Choosing N-representability conditions beyond P, Q and G: 6 electrons in 5 orbitals of the triplet [C]=C(C)Cl with its C3–H5, C3–H6 and C3–H7 bonds stretched to 1.75 Å

The triplet C₃H₃Cl (SMILES [C]=C(C)Cl, with its heavy atoms numbered from the left), with its C3–H5, C3–H6 and C3–H7 bonds stretched from 1.09 to 1.75 Å. Bond lengths in Å: C1–C2 1.28. We keep 6 electrons in 5 localized ROHF/6-31G* orbitals of the triplet, and freeze the other 32. Filled in the mean field: 1 = σ(C3–H7), 2 = sp(C1). Half filled: 3 = π(C1–C2), 4 = p(C1). Empty: 5 = σ*(C3–H7).

H = Σ h_pq E_pq + ½ Σ (pq|rs)(E_pq E_rs − δ_qr E_ps), where E_pq = a_p†a_q + b_p†b_q, and a and b annihilate up and down electrons. Our bounds are for this finite model, defined by these rounded integrals, with h_pq = h_qp, (pq|rs) = (qp|rs) = (rs|pq) and all others zero. Repulsion integrals under 4 were replaced by their mean field. All energies are in millihartree.
h11 = −1784, h22 = −2226, h33 = −1938, h44 = −2010, h55 = −1402, h12 = −10, h13 = −92, h14 = −46, h15 = −108, h23 = 6, h24 = 6, h25 = −1, h34 = −4, h35 = 38, h45 = 30
(11|11) = 507, (11|22) = 158, (11|33) = 234, (11|44) = 188, (11|55) = 498, (22|22) = 634, (22|33) = 345, (22|44) = 481, (22|55) = 157, (33|33) = 425, (33|44) = 370, (33|55) = 231, (44|44) = 493, (44|55) = 187, (55|55) = 530
(13|13) = 20, (15|15) = 152, (23|23) = 22, (24|24) = 66, (34|34) = 12, (35|35) = 15, (45|45) = 5
(11|13) = −42, (11|14) = −11, (11|15) = 31, (11|23) = 7, (11|24) = −5, (11|25) = 5, (11|34) = 4, (11|35) = 24, (11|45) = 20, (22|13) = 29, (22|14) = 15, (22|15) = 14, (22|23) = −17, (22|25) = −6, (22|35) = −22, (22|45) = −26, (33|12) = 4, (33|13) = 43, (33|14) = 11, (33|15) = 21, (33|23) = 5, (33|35) = −32, (33|45) = −12, (44|13) = 33, (44|14) = 16, (44|15) = 20, (44|23) = −7, (44|24) = 4, (44|25) = −4, (44|35) = −25, (44|45) = −24, (55|13) = −45, (55|14) = −13, (55|15) = 6, (55|23) = 7, (55|24) = −5, (55|25) = 6, (55|34) = 5, (55|35) = 33, (55|45) = 21
(13|14) = 6, (13|15) = 19, (13|35) = −15, (13|45) = −7, (14|15) = 11, (14|35) = −5, (15|35) = −31, (15|45) = −10, (24|25) = −5, (35|45) = 6

How cheaply can we bound the energy E of the lowest triplet to within 0.1? The variational 2-RDM (two-electron reduced density matrix) lower bound, or bootstrap, is a semidefinite program. Its unknowns are the one- and two-body moments (expectation values), and it minimizes ⟨H⟩ under conditions that the true state meets. The moments that it finds, the minimizer, need not be those of any state. They can be taken real, and averaged over spin rotations. For an open shell, averaging over rotations makes the program smaller but the bound weaker. We start with the sum rules ⟨N⟩ = 6, ⟨E_pq N⟩ = 6⟨E_pq⟩ and ⟨S²⟩ = 2, and with ⟨O†O⟩ ≥ 0 for every O that removes two electrons (the P condition), adds two (Q) or moves one (G). At each step we try further conditions, going on to larger ones, up to a limit, if none gains much. We shortlist them by their results, and from that list keep the cheapest that meets the target, or else the cheapest that gains at least two thirds as much as the best.

For orbital 1, say, α1 = a1†a1, β1 = b1†b1, α1′ = 1 − α1, n1 = E11, m1 = 2 − n1, q1 = n1 − 1, S1 is its spin, and z1 and s1 project on zero and single occupation. A configuration lists the number of electrons in each orbital. The upper bound comes from a trial state, here the lowest triplet eigenvector, at −7482.983. Its main configurations, with their weights rounded down, are 22110 95.3%, 02112 3.6%, 12111 0.47%, 12012 0.23%, 02211 0.10%, 12201 0.09%. Numbers are computed in floating point unless they are called proved. Proved bounds are rounded outwards. Unproved energies and gains can be off by 1 in their last digit, as we round them so that they add up. Working uses the printed numbers, an expectation value given without working uses the unrounded moments, and a 0 may be a small number rounded.

Step 1. P, Q and G give −7485.932, which leaves a gap of 2.949. We show a few of the moments, rounded, in units of 10⁻⁴. We mostly pick ones that differ a lot from the trial state's, or that a test below depends on.
moment | meaning | trial state | minimizer
q3 | excess electrons in π(C1–C2) | −6 | 849
s3 | π(C1–C2) singly occupied | 9952 | 9145
z1 | σ(C3–H7) empty | 381 | 438
m1n5 | holes in σ(C3–H7) times electrons in σ*(C3–H7) | 1606 | 1882
S1·S4 | spin correlation of σ(C3–H7) and p(C1) | 11 | 223
E42² | a pair from sp(C1) to p(C1) | −3 | −247
E51² | a pair from σ(C3–H7) to σ*(C3–H7) | −3740 | −4038
Against the trial state, the minimizer changes the terms of H that move no electrons by +3.02. Among the others, it saves most on moving a pair from σ(C3–H7) to σ*(C3–H7) (−4.53), then a pair from sp(C1) to p(C1) (−1.61).

To find the numbered tests, we scan thousands of simple inequalities at the minimizer, and pick a few that it breaks, favouring short ones with a large estimated gain.

(1) The spin of p(C1) can couple to σ(C3–H7) only while that holds one electron, and S1·S4 is −¾ in a singlet and ¼ in a triplet. So S1·S4 ≤ ¼ s1.
⟨¼ s1 − S1·S4⟩ = ¼(114) − 223 = −194.5, which is impossible. The trial state gives 10.2.

(2) X = α1′ + α4 − α5 takes integer values, so X(X − 1) ≥ 0.
⟨½X(X − 1)⟩ = ⟨α5 + α1′α4 − α1′α5 − α4α5⟩ = 500 + 171 − 464 − 340 = −133, which is impossible. The trial state gives 23.2. Mixing in 133/156.2 ≈ 85% of the trial state would repair it, so alone it can close at most that much of the gap.

Erdahl's T1 condition is ⟨O†O + OO†⟩ ≥ 0 for any sum O of products of three annihilators. The three-body terms cancel. T2 is like T1, but for products of a creator followed by two annihilators. T2′ extends T2 by letting each of its two squares add its own single annihilators, on any of the same orbitals, to O. Braces limit O to some orbitals. Three sets in braces give the orbitals for each of O's three factors. Doublet or quartet limits O to that spin. We can ask that a few orbitals have a positive reduced density matrix, with only the electron numbers and spins that the other orbitals can complete. Its higher moments are new unknowns, shared with any other condition on those orbitals.
A condition's cost is its number of Lagrange multipliers: one for an equation or inequality, and r(r + 1)/2 for each spin block with r rows, which makes 1000 for P, Q and G. Its least eigenvalue is that of its matrix at the current minimizer, in the moments' units, with a row for each distinct product of operators. Its gain is the rise in the bound when we add it and solve again. A density matrix has a row for each allowed state. Higher moments are chosen to make the least eigenvalue as large as possible, even where kept conditions share them.
To search for good orbitals for a type of condition, we estimate the gains of many choices, solve with up to three of the most promising, and list the best. Other candidates may just take the orbitals of a numbered test. In all we solve with 13 conditions, and list 7.
condition | cost | least eigenvalue | gain
(2) alone | 1 | – | 0.909
density matrix of {4,5} | 14 | −232 | 1.521
(1) for every choice of orbitals | 20 | – | 1.348
quartet T2 on {1,3,5} | 45 | −12 | 0.051
T2 on {3,4}†{5}{1,3} | 46 | −298 | 1.548
T2′ on {3,4}†{1}{1,5} | 108 | −290 | 1.847
T1 on {1,5}{3,4}{1,3,5} | 115 | −284 | 2.616
We keep T2′ on {3,4}†{1}{1,5}, and the gap falls to 1.102.

Step 2.
moment | meaning | trial state | minimizer
q3 | excess electrons in π(C1–C2) | −6 | 117
q4 | excess electrons in p(C1) | −7 | −90
s3 | π(C1–C2) singly occupied | 9952 | 9841
s4 | p(C1) singly occupied | 9982 | 9903
E51 | an electron from σ(C3–H7) to σ*(C3–H7) | −127 | −117

(3) Let T = S2 + S4, the spin of sp(C1) and p(C1), and R = S − T. They must couple to spin 1, so T·S = ½(S² + T² − R²) is 0 if T² = 0, and otherwise has these ranges: T² = ¾, −½ to 1; T² = 2, −1 to 2. So 4 T² − 3 T·S ≥ 0.
⟨T²⟩ = ⟨¾ s2 + ¾ s4 + 2 S2·S4⟩ = ¾(22) + ¾(9903) + 2(0) ≈ 7444
⟨T·R⟩ = ⟨S1·S2 + S2·S3 + S2·S5 + S1·S4 + S3·S4 + S4·S5⟩ = 6 + 5 + 5 + 18 + 2464 + 20 = 2518
With T·S = T² + T·R, ⟨4 T² − 3 T·S⟩ = ⟨T² − 3 T·R⟩ = 7444 − 3(2518) = −110, which is impossible. The trial state gives 2.3.

(4) X = m2 − q4, or 3 less the electrons in sp(C1) and p(C1), takes integer values, so X² ≥ X.
⟨X⟩ = ⟨m2 − q4⟩ = 31 − (−90) = 121
⟨X²⟩ = ⟨1 + m2 + 2 z2 − s4 − 2 m2q4⟩ = 10000 + 31 + 2(5) − 9903 − 2(29) = 80
⟨½X(X − 1)⟩ = ½(80) − ½(121) = −20.5, which is impossible. The trial state gives 5.2. So alone it can close at most 20.5/25.7 ≈ 80% of the gap.

(5) While p(C1) holds one electron, the other orbitals have spin ½ or 3/2, to make 1 in all. Then S4·S = ½(S² + S4² − (S − S4)²) is 1 or −½. So S4·S ≤ s4.
⟨S4·S⟩ = ⟨¾ s4 + S1·S4 + S2·S4 + S3·S4 + S4·S5⟩ = ¾(9903) + 18 + 0 + 2464 + 20 ≈ 9929
⟨s4 − S4·S⟩ = 9903 − 9929 = −26, which is impossible. The trial state gives 0.

We solve with 18 conditions, and list 10.
condition | cost | least eigenvalue | gain
(4) alone | 1 | – | 0.060
(5) alone | 1 | – | 0.087
(3) alone | 1 | – | 0.130
(5) for every choice of orbitals | 5 | – | 0.145
T1 on {1,3,5} | 37 | −90 | 0.460
quartet T2 on {1,3,5} | 45 | −6.8 | 0.004
T1 on {1,5}{3,4}{1,3,5} | 115 | −101 | 0.769
T2′ on {1,5}†{3}{1,3,5} | 146 | −92 | 0.327
T2 on {1,5}†{3,5}{1,3,5} | 157 | −94 | 0.346
doublet T1 on {1,3}{1,4,5}{3,4,5} | 171 | −103 | 0.862
We keep T1 on {1,5}{3,4}{1,3,5}, and the gap falls to 0.333.

Step 3. The unit is now 10⁻⁵.
moment | meaning | trial state | minimizer
m2 | holes in sp(C1) | 19 | 146
q3 | excess electrons in π(C1–C2) | −62 | 130
z2 | sp(C1) empty | 4 | 36
S1·S2 | spin correlation of σ(C3–H7) and sp(C1) | 0 | 18
E31 | an electron from σ(C3–H7) to π(C1–C2) | 1112 | 1586

(6) While sp(C1) holds one electron, the other orbitals have spin ½ or 3/2, to make 1 in all. Then S2·S = ½(S² + S2² − (S − S2)²) is 1 or −½. So S2·S ≤ s2.
⟨S2·S⟩ = ⟨¾ s2 + S1·S2 + S2·S3 + S2·S4 + S2·S5⟩ = ¾(74) + 18 + 6 + 17 + 5 = 101.5
⟨s2 − S2·S⟩ = 74 − 101.5 = −27.5, which is impossible. The trial state gives 1.3.

We solve with 12 conditions, and list 7.
condition | cost | least eigenvalue | gain
(6) alone | 1 | – | 0.007
(6) for every choice of orbitals | 5 | – | 0.054
doublet T1 on {2,3}{3,4}{3,4,5} | 91 | −42 | 0.033
T1 on {2,3}{3,4}{3,4,5} | 101 | −42 | 0.033
T2 on {1,3,5}†{4}{3,4,5} | 141 | −101 | 0.018
T2′ on {1,3}†{4}{1,3,4} | 146 | −125 | 0.002
doublet T1 on {1,3}{1,4,5}{3,4,5} | 171 | −343 | 0.115
We keep doublet T1 on {1,3}{1,4,5}{3,4,5}, and the gap falls to 0.218.

Step 4.
moment | meaning | trial state | minimizer
m2 | holes in sp(C1) | 19 | 95
q3 | excess electrons in π(C1–C2) | −62 | 64
z2 | sp(C1) empty | 4 | 30
S1·S2 | spin correlation of σ(C3–H7) and sp(C1) | 0 | 15
E31E54 | electrons from σ(C3–H7) to π(C1–C2) and from p(C1) to σ*(C3–H7) | 3253 | 4181
Against the trial state, the minimizer changes the terms of H that move no electrons by +0.249. Among the others, it saves most on moving two electrons from σ(C3–H7) and p(C1) to π(C1–C2) and σ*(C3–H7) (−0.130), then two electrons from sp(C1) to p(C1) and σ*(C3–H7) (−0.090), then two electrons from σ(C3–H7) and π(C1–C2) to p(C1) and σ*(C3–H7) (−0.079).

(7) The spin of σ(C3–H7) can couple to sp(C1) only while that holds one electron. So S1·S2 ≤ ¼ s2.
⟨¼ s2 − S1·S2⟩ = ¼(36) − 15 = −6, which is impossible. The trial state gives 2.8. So alone it can close at most 6/8.8 ≈ 68% of the gap.

We solve with 21 conditions, and list 10.
condition | cost | least eigenvalue | gain
(7) alone | 1 | – | 0.001
(6) for every choice of orbitals | 5 | – | 0.043
density matrix of {1,2} | 14 | −3.5 | 0.001
quartet T2 on {1,2,3} | 45 | 7.7 | 0.000
T2′ on {1,2} | 81 | −4.1 | 0.000
T2 on {1,3,5}†{4}{3,4,5} | 141 | −25 | 0.008
doublet T1 on {2,4}{2,3,5}{3,4,5} | 171 | −23 | 0.017
T2′ on {2}†{2}{1,3,4,5} | 181 | −3.7 | 0.000
T1 on {1,3,4,5} | 220 | −41 | 0.026
density matrices of {1,2,3}, {1,3,5} and {3,4,5} | 228 | −9.6 | 0.086
We keep the density matrices of {1,2,3}, {1,3,5} and {3,4,5}, and the gap falls to 0.132.

Step 5.
moment | meaning | trial state | minimizer
m2 | holes in sp(C1) | 19 | 112
q3 | excess electrons in π(C1–C2) | −62 | 25
m1q3 | holes in σ(C3–H7) times excess electrons in π(C1–C2) | 55 | 170
E31E54 | electrons from σ(C3–H7) to π(C1–C2) and from p(C1) to σ*(C3–H7) | 3253 | 3781
E41E53 | electrons from σ(C3–H7) to p(C1) and from π(C1–C2) to σ*(C3–H7) | 1824 | 2638

We solve with 10 conditions, and list 5.
condition | cost | least eigenvalue | gain
(6) for every choice of orbitals | 5 | – | 0.020
quartet T2 on {1,2,3} | 45 | 23 | 0.000
T1 on {1,5}{1,5}{1,3,4} | 58 | −11 | 0.012
density matrices of {1,3,4}, {2,3,4} and {2,3,5} | 228 | −7.5 | 0.063
density matrix of {1,3,4,5} | 361 | −8.1 | 0.107
We keep the density matrices of {1,3,4}, {2,3,4} and {2,3,5}, and the gap falls to 0.069.

These five additions cost 850, and meet the target. Leaving out each addition in turn would lose 0.000, 0.016, 0.061, 0.087 and 0.063. So T1 on {1,5}{3,4}{1,3,5}, the costliest that the target can spare, could now be dropped, which would save 115 and leave a gap of 0.085. For comparison, P, Q and G would leave 0.129 with all of T1 at a cost of 875, or 0.007 with all of T2′ at a cost of 10455.

For the member of the multiplet with Sz = S, which S₊ annihilates, instead of the average over rotations, P, Q and G alone would cost 2795 and leave an energy gap of 0.001.

For the conditions that we kept, the Lagrange multipliers write H as a constant plus terms with nonnegative expectation values (a sum-of-squares certificate, too long to print). Rounding them and the trial state, checking in exact arithmetic and rounding the result outwards proves −7483.052 ≤ E ≤ −7482.982.
Evaluating the certificate in the trial state shows where the remaining gap is, rounded so as to add up: 0.002 in P, 0.013 in Q, 0.017 in G, 0.005 in T1 on {1,5}{3,4}{1,3,5}, 0.016 in doublet T1 on {1,3}{1,4,5}{3,4,5}, 0.009 in the density matrices of {1,2,3}, {1,3,5} and {3,4,5} and 0.007 in the density matrices of {1,3,4}, {2,3,4} and {2,3,5}. The other condition has under 0.001.